The Hartree–Fock weight in PH₂F, from energy moments

PH₂F has the mirror plane yz, with z pointing from P to F and the PH₂ bisector tilted by ω from −z towards +y. It has P–H = 1.44 Å, P–F = 1.63 Å, ∠HPH = 91° and ω = 78°. Ĥ is the Coulomb Hamiltonian of 14 electrons (12 more are frozen) in 10 orbitals: 6a′² 7a′² 8a′² 2a″² 9a′² 3a″² 10a′² of Hartree–Fock (RHF) in cc-pVDZ, and the 3 virtual combinations closest to the STO-3G space. Its rounded integrals define a finite-basis problem, not the continuum one. Energies are in mEh, with totals counted from E(RHF) = −441.341 Eh. The Fock levels are 6a′ −1587 (90% on F), 7a′ −867 (53% on P), 8a′ −676 (77% on F), 2a″ −670 (82% on F), 9a′ −642 (73% on F), 3a″ −511 (55% on H), 10a′ −398 (77% on P), 11a′ 324 (77% on P), 4a″ 364 (58% on P) and 12a′ 476 (51% on P). Percentages are uncertified weights of orbitals on sets of like atoms and, below, of vectors in excitations i → a of the RHF determinant (only the largest are listed).

ψ is the lowest of 2528 ¹A′ states (in Cs), with energy E₀. Bound w = |⟨Φ|ψ⟩|², for the RHF determinant Φ, from its Lanczos coefficients a_k (diagonal) and b_k, which encode its energy moments, and a sharp floor under the second level. Bounds are rounded outwards. Widths are taken from the printed bounds; other table entries, intermediate steps and diagnostics use unrounded values.

As exceptions, (V/D)², the share of the variance and the share of the slack come from the printed numbers.

The second ¹A′ level (87% 10a′ → 11a′), rounded down, is β = 330. A verified Cholesky factorization of Ĥ − β plus a rank-one term proves that only ψ lies below it (this step needs the whole matrix, and is not timed below). So w is Φ's whole weight below 330. These are the heaviest excitations in ψ, each with the norm V and mean energy D of its part of ĤΦ, and the first-order weight (V/D)² (all uncertified):
excitation | coupling V | energy D | (V/D)² | weight in ψ
3a″² → 4a″² | 74 | 1166 | 0.0040 | 0.0041
3a″ 10a′ → 4a″ 12a′ | 67 | 1175 | 0.0033 | 0.0041
10a′² → 4a″² | 51 | 975 | 0.0027 | 0.0022
7a′ 3a″ → 4a″ 12a′ | 62 | 1690 | 0.0013 | 0.0020
3a″² → 12a′² | 57 | 1318 | 0.0019 | 0.0018

Their V² make up 25% of the variance, b₁² = 278.08². With a₁ = 0, Cantelli's inequality gives w ≥ 330²/(330² + 278.08²) ≈ 0.584. Next, a₂ = 1662.01, so the Ritz values are 831.005 ∓ √(831.005² + 278.08²) = −45.29 and 1707.30. As E₀ is below the first, averaging (Ĥ − 1707.30)² in Φ gives w ≤ (278.08² + 1707.30²)/1752.59² ≈ 0.975 (Gauss). For the other side, the pivots of the Lanczos matrix minus β start from d₁ = −330, with d₂ = 1662.01 − 330 + 278.08²/330 = 1566.3. Closing the chain with a* = β + b₂²/d₂ = 330 + 748.64²/1566.3 = 687.8 makes β an eigenvalue, with the levels −76.9, 330 and 2096.7 (Gauss–Radau) and the lowest eigenvector (1, −0.2764, 0.2706). No spectrum with these moments has less weight below β (Chebyshev–Markov–Stieltjes), so w ≥ 1/(1 + 0.2764² + 0.2706²) ≈ 0.869.

Repeating this for 10 steps (75 ms to find a_k and b_k), the lowest levels also enclose E₀ (Lehmann, Ritz). The last column uses the uncertified w = 0.96140:
k | a_k | b_k | d_k | a* | E₀ ≥ | E₀ ≤ | w ≥ | w ≤ | width/(1 − w)
1 | 0 | 278 | −330 | 96 | −234.4 | 0 | 0.584 | 1 | 11
2 | 1662 | 749 | 1566 | 688 | −76.9 | −45.2 | 0.869 | 0.975 | 2.7
3 | 2818 | 1192 | 2130 | 997 | −57.2 | −50.9 | 0.938 | 0.966 | 0.73
4 | 3928 | 2108 | 2931 | 1846 | −53.9 | −51.8 | 0.9534 | 0.9633 | 0.26
5 | 5159 | 2746 | 3313 | 2606 | −52.97 | −52.17 | 0.9578 | 0.9624 | 0.12
6 | 6679 | 3180 | 4073 | 2813 | −52.63 | −52.29 | 0.9597 | 0.9619 | 0.057
7 | 7887 | 3769 | 5074 | 3130 | −52.48 | −52.33 | 0.96069 | 0.96168 | 0.026
8 | 7047 | 3548 | 3917 | 3545 | −52.429 | −52.359 | 0.96104 | 0.96157 | 0.014
9 | 7690 | 3601 | 4146 | 3459 | −52.406 | −52.372 | 0.96121 | 0.96150 | 0.0075
10 | 7499 | 3454 | 4041 | 3282 | −52.395 | −52.378 | 0.96130 | 0.96146 | 0.0041

At k = 3, 84% of the slack is in the lower bound, whose spectrum puts 0.035 at 330. The true second level has 2.0×10⁻⁶, and the heaviest excited levels have 0.0017 at 910 (49% 7a′ → 12a′), 0.0032 at 968 (15% 3a″² → 4a″²) and 0.0020 at 1175 (21% 3a″² → 12a′²), uncertified. Lowering β to 139 or 24 would leave w ≥ 0.881 or 0.627. Knowing E₀ = −52.38 would give Eckart's w ≥ 330/382.38 ≈ 0.863, and Gordon's w ≤ 1/(1 + (52.38/278.08)²) ≈ 0.966, and then [0.948, 0.963] at k = 2, [0.9589, 0.9618] at k = 3 and [0.96059, 0.96155] at k = 4.

Varying P–F, with new orbitals each time:
P–F | b₁ | a₂ | b₂ | β | w ≥ (Cantelli) | w at k = 2 | w later | heaviest excitation
1.40 Å | 279 | 1970 | 964 | 417 | 0.690 | [0.896, 0.982] | [0.9648, 0.9688] at k = 5 | 0.42% 3a″² → 4a″²
1.63 Å | 278 | 1662 | 749 | 330 | 0.584 | [0.869, 0.975] | [0.9578, 0.9624] at k = 5 | 0.41% 3a″² → 4a″²
1.90 Å | 275 | 1422 | 634 | 219 | 0.388 | [0.796, 0.967] | [0.9463, 0.9498] at k = 7 | 0.56% 9a′² → 11a′²
2.20 Å | 270 | 1284 | 605 | 118 | 0.160 | [0.626, 0.961] | [0.9230, 0.9261] at k = 10 | 1.1% 9a′² → 11a′²
2.60 Å | 266 | 1210 | 602 | 31 | 0.013 | [0.291, 0.958] | [0.8705, 0.8743] at k = 13 | 5.5% 10a′² → 11a′²

So w falls at each step from 1.40 Å to 2.60 Å.